A sum of squares for a multi-spin Ising model in a transverse field on an infinite decorated chain of three sites per cell

Each site has a spin ½ with Pauli matrices X, Y, Z, and a string is a product of these. H is the sum of h over all shifts of the site numbers by multiples of 3. Enclose the ground-state energy per cell, e₀, for
  (a) h = 2Z₁Z₃Z₄ + 3Z₁Z₄Z₅Z₆ − X₁ − X₂ − X₃
  (b) h = −Z₁Z₃Z₄ − Z₁Z₄Z₅Z₆ − 3X₁ − 5X₂ − 3X₃
  (c) h = −2Z₁Z₃Z₄ − Z₁Z₄Z₅Z₆ − X₁ − X₂ − X₃

Bounds are rounded outwards (lower ones down, upper ones up). Unless stated otherwise, percentages come from the rounded numbers as printed.

(a) Giving each term its own lowest eigenvalue, e₀ ≥ −8. The aim is to write the energy as a constant plus squares A†A, whose means cannot be negative. H is unchanged by shifts. Average the ground state over them, and write ≃ between operators that then have equal means. In A†A, two strings with real coefficients leave a cross term only if they commute, and a relative factor i reverses that. Take
  A₁ = 5 + 5Z₁Z₄Z₅Z₆ − 2X₅ − iZ₄Y₆Z₇ − iZ₁Y₄Z₅Z₆
    A₁†A₁ = 56 + 50Z₁Z₄Z₅Z₆ − 20X₅ − 10Z₁Z₅X₆Z₇ − 10X₄ + 4Z₁Y₄Y₅Z₆ + 2Z₁X₄Z₅X₆Z₇ ≃ 56 + 50Z₁Z₄Z₅Z₆ − 20X₂ − 10Z₁Z₅X₆Z₇ − 10X₁ + 4Z₁Y₄Y₅Z₆ + 2Z₁X₄Z₅X₆Z₇
  A₂ = 6 + 5Z₄Z₆Z₇ − 5X₆ + 3iZ₁Z₄Z₅Y₆
    A₂†A₂ = 95 + 60Z₄Z₆Z₇ − 60X₆ + 30Z₁Z₅X₆Z₇ + 30Z₁Z₄Z₅Z₆ ≃ 95 + 60Z₁Z₃Z₄ − 60X₃ + 30Z₁Z₅X₆Z₇ + 30Z₁Z₄Z₅Z₆
  A₃ = 5Z₁Z₄Z₅Z₆ + 2X₅ − 3iZ₁Y₄Z₅Z₆ + 5Z₁Z₅Z₇
    A₃†A₃ = 63 − 30X₄ + 50Z₄Z₆Z₇ − 12Z₁Y₄Y₅Z₆ ≃ 63 − 30X₁ + 50Z₁Z₃Z₄ − 12Z₁Y₄Y₅Z₆
Let W = 3A₁†A₁ + A₂†A₂ + A₃†A₃, and compare it with the energy term by term:
operator | coefficient in W | in 60h
Z₁Z₃Z₄ | 60 + 50 = 110 | 120
Z₁Z₄Z₅Z₆ | 3·50 + 30 = 180 | 180
X₁ | 3·(−10) − 30 = −60 | −60
X₂ | 3·(−20) = −60 | −60
X₃ | −60 | −60
Z₁Z₅X₆Z₇ | 3·(−10) + 30 = 0 | 0
Z₁Y₄Y₅Z₆ | 3·4 − 12 = 0 | 0
Z₁X₄Z₅X₆Z₇ | 3·2 = 6 | 0
1 | 3·56 + 95 + 63 = 326 | 0
So 60h ≃ W − 326 + 10Z₁Z₃Z₄ − 6Z₁X₄Z₅X₆Z₇. As ⟨W⟩ ≥ 0 and no string's mean exceeds 1 in size, e₀ ≥ (−326 − 10 − 6)/60 = −57/10 = −5.7.

For an upper bound, take these blocks side by side (unnormalized, with Z = 1 on ↑), repeated every three sites:
  |↑↑⟩ + 7|↑↓⟩ on sites 1 and 3, with ⟨X₁⟩ = 0, ⟨Z₁⟩ = 1, ⟨X₃⟩ = 7/25, ⟨Z₁Z₃⟩ = −24/25
  6|↑⟩ + |↓⟩ on site 2, with ⟨X₂⟩ = 12/37, ⟨Z₂⟩ = 35/37
A term's mean is the product of its parts' means in the blocks. This gives ⟨h⟩ = 2·(−24/25) + 3·(−24/25)·(35/37) − 12/37 − 7/25 = −971/185 ≤ −5.2486.

Hence −5.7 ≤ e₀ ≤ −5.2486, a gap of 8.6% of the trial energy's depth below the spectrum's mean (at 0). A ring of 12 sites gives −5.347 (uncertified). Of the unrounded lower bound's slack in that ring, in shares rounded to add up, the squares in turn hold 11%, 8%, 53%, and the leftover terms 28%.

(b) Term by term, e₀ ≥ −13. Average as before. Take
  A₁ = 6 − Z₁Z₃Z₄ − 3X₁ − 3X₃
    A₁² = 55 − 12Z₁Z₃Z₄ − 36X₁ − 36X₃ + 18X₁X₃
  A₂ = 5 − Z₁Z₄Z₅Z₆ − 5X₅
    A₂² = 51 − 10Z₁Z₄Z₅Z₆ − 50X₅ ≃ 51 − 10Z₁Z₄Z₅Z₆ − 50X₂
Let W = 5A₁² + 6A₂²:
operator | in W | in 60h
Z₁Z₃Z₄ | 5·(−12) = −60 | −60
Z₁Z₄Z₅Z₆ | 6·(−10) = −60 | −60
X₁ | 5·(−36) = −180 | −180
X₂ | 6·(−50) = −300 | −300
X₃ | 5·(−36) = −180 | −180
X₁X₃ | 5·18 = 90 | 0
1 | 5·55 + 6·51 = 581 | 0
So 60h ≃ W − 581 − 90X₁X₃. Thus e₀ ≥ (−581 − 90)/60 = −671/60 ≥ −11.1834.

For an upper bound, take the state with X₁ = X₂ = X₃ = 1, repeated every three sites. Only products of the fixed strings have nonzero means, so ⟨Z₁Z₃Z₄⟩ = ⟨Z₁Z₄Z₅Z₆⟩ = 0. This gives ⟨h⟩ = −3 − 5 − 3 = −11.

Hence −11.1834 ≤ e₀ ≤ −11, a gap of 1.7% of the trial energy's depth below the spectrum's mean (at 0). A ring of 12 sites gives −11.092. The squares hold 41%, 45%, and the leftover terms 14%.

(c) Term by term, e₀ ≥ −6. Average as before. Take
  A₁ = 7 − 3Z₁Z₃Z₄ + X₃ − 9X₄ − 5iY₄Z₆Z₇ − 2iZ₁Y₄Z₅Z₆
    A₁†A₁ = 169 − 42Z₁Z₃Z₄ + 14X₃ − 126X₄ + 30Z₁Z₃X₄Z₆Z₇ + 12Z₃X₄Z₅Z₆ − 18X₃X₄ − 90Z₄Z₆Z₇ − 36Z₁Z₄Z₅Z₆ + 20Z₁Z₅Z₇ ≃ 169 − 132Z₁Z₃Z₄ + 14X₃ − 126X₁ + 30Z₁Z₃X₄Z₆Z₇ + 12Z₃X₄Z₅Z₆ − 18X₃X₄ − 36Z₁Z₄Z₅Z₆ + 20Z₁Z₅Z₇
  A₂ = 8 − 2Z₁Z₄Z₅Z₆ − 5Z₄Z₆Z₇ − 4X₆ − X₇ + iZ₁Z₃Y₄
    A₂†A₂ = 111 − 32Z₁Z₄Z₅Z₆ − 80Z₄Z₆Z₇ − 64X₆ − 16X₇ + 20Z₁Z₅Z₇ + 4Z₁Z₄Z₅Z₆X₇ − 4Z₃X₄Z₅Z₆ − 10Z₁Z₃X₄Z₆Z₇ + 8X₆X₇ ≃ 111 − 32Z₁Z₄Z₅Z₆ − 80Z₁Z₃Z₄ − 64X₃ − 16X₁ + 20Z₁Z₅Z₇ + 4Z₁Z₄Z₅Z₆X₇ − 4Z₃X₄Z₅Z₆ − 10Z₁Z₃X₄Z₆Z₇ + 8X₃X₄
  A₃ = 10 − 2Z₁Z₄Z₅Z₆ − 9X₅ + iZ₄Z₆Y₇ − 4Z₁Z₅Z₇
    A₃†A₃ = 202 − 40Z₁Z₄Z₅Z₆ − 180X₅ − 80Z₁Z₅Z₇ + 16Z₄Z₆Z₇ − 8Z₁Z₄Z₅Z₆X₇ ≃ 202 − 40Z₁Z₄Z₅Z₆ − 180X₂ − 80Z₁Z₅Z₇ + 16Z₁Z₃Z₄ − 8Z₁Z₄Z₅Z₆X₇
Let W = A₁†A₁ + 3A₂†A₂ + A₃†A₃:
operator | in W | in 180h
Z₁Z₃Z₄ | −132 + 3·(−80) + 16 = −356 | −360
Z₁Z₄Z₅Z₆ | −36 + 3·(−32) − 40 = −172 | −180
X₁ | −126 + 3·(−16) = −174 | −180
X₂ | −180 | −180
X₃ | 14 + 3·(−64) = −178 | −180
Z₁Z₃X₄Z₆Z₇ | 30 + 3·(−10) = 0 | 0
Z₃X₄Z₅Z₆ | 12 + 3·(−4) = 0 | 0
X₃X₄ | −18 + 3·8 = 6 | 0
Z₁Z₅Z₇ | 20 + 3·20 − 80 = 0 | 0
Z₁Z₄Z₅Z₆X₇ | 3·4 − 8 = 4 | 0
1 | 169 + 3·111 + 202 = 704 | 0
So 180h ≃ W − 704 − 4Z₁Z₃Z₄ − 8Z₁Z₄Z₅Z₆ − 6X₁ − 2X₃ − 6X₃X₄ − 4Z₁Z₄Z₅Z₆X₇. Thus e₀ ≥ (−704 − 4 − 8 − 6 − 2 − 6 − 4)/180 = −367/90 ≥ −4.0778.

For an upper bound, start from the state with X₁ = X₂ = X₃ = 1, repeated every three sites. With c = cos θ and s = sin θ, U = exp(iθG/2) has U†PU = cP + i·sPG if P anticommutes with G. Apply U, with all its repeats, in turn for
  G = Z₁Y₃Z₄, c₁ = 4/5, s₁ = 3/5
  G = Z₁Z₄Y₅Z₆, c₂ = 24/25, s₂ = 7/25
Only products of the fixed strings have nonzero means in the starting state, so ⟨Z₁Z₃Z₄⟩ = s₁ = 3/5, ⟨Z₁Z₄Z₅Z₆⟩ = s₂ = 7/25, ⟨X₁⟩ = c₁²c₂² = 9216/15625, ⟨X₂⟩ = c₂ = 24/25, ⟨X₃⟩ = c₁c₂ = 96/125. This gives ⟨h⟩ = −2·(3/5) − 7/25 − 9216/15625 − 24/25 − 96/125 ≤ −3.7978.

Hence −4.0778 ≤ e₀ ≤ −3.7978, a gap of 7.4% of the trial energy's depth below the spectrum's mean (at 0). A ring of 12 sites gives −3.874. The squares hold 25%, 22%, 10%, and the leftover terms 43%.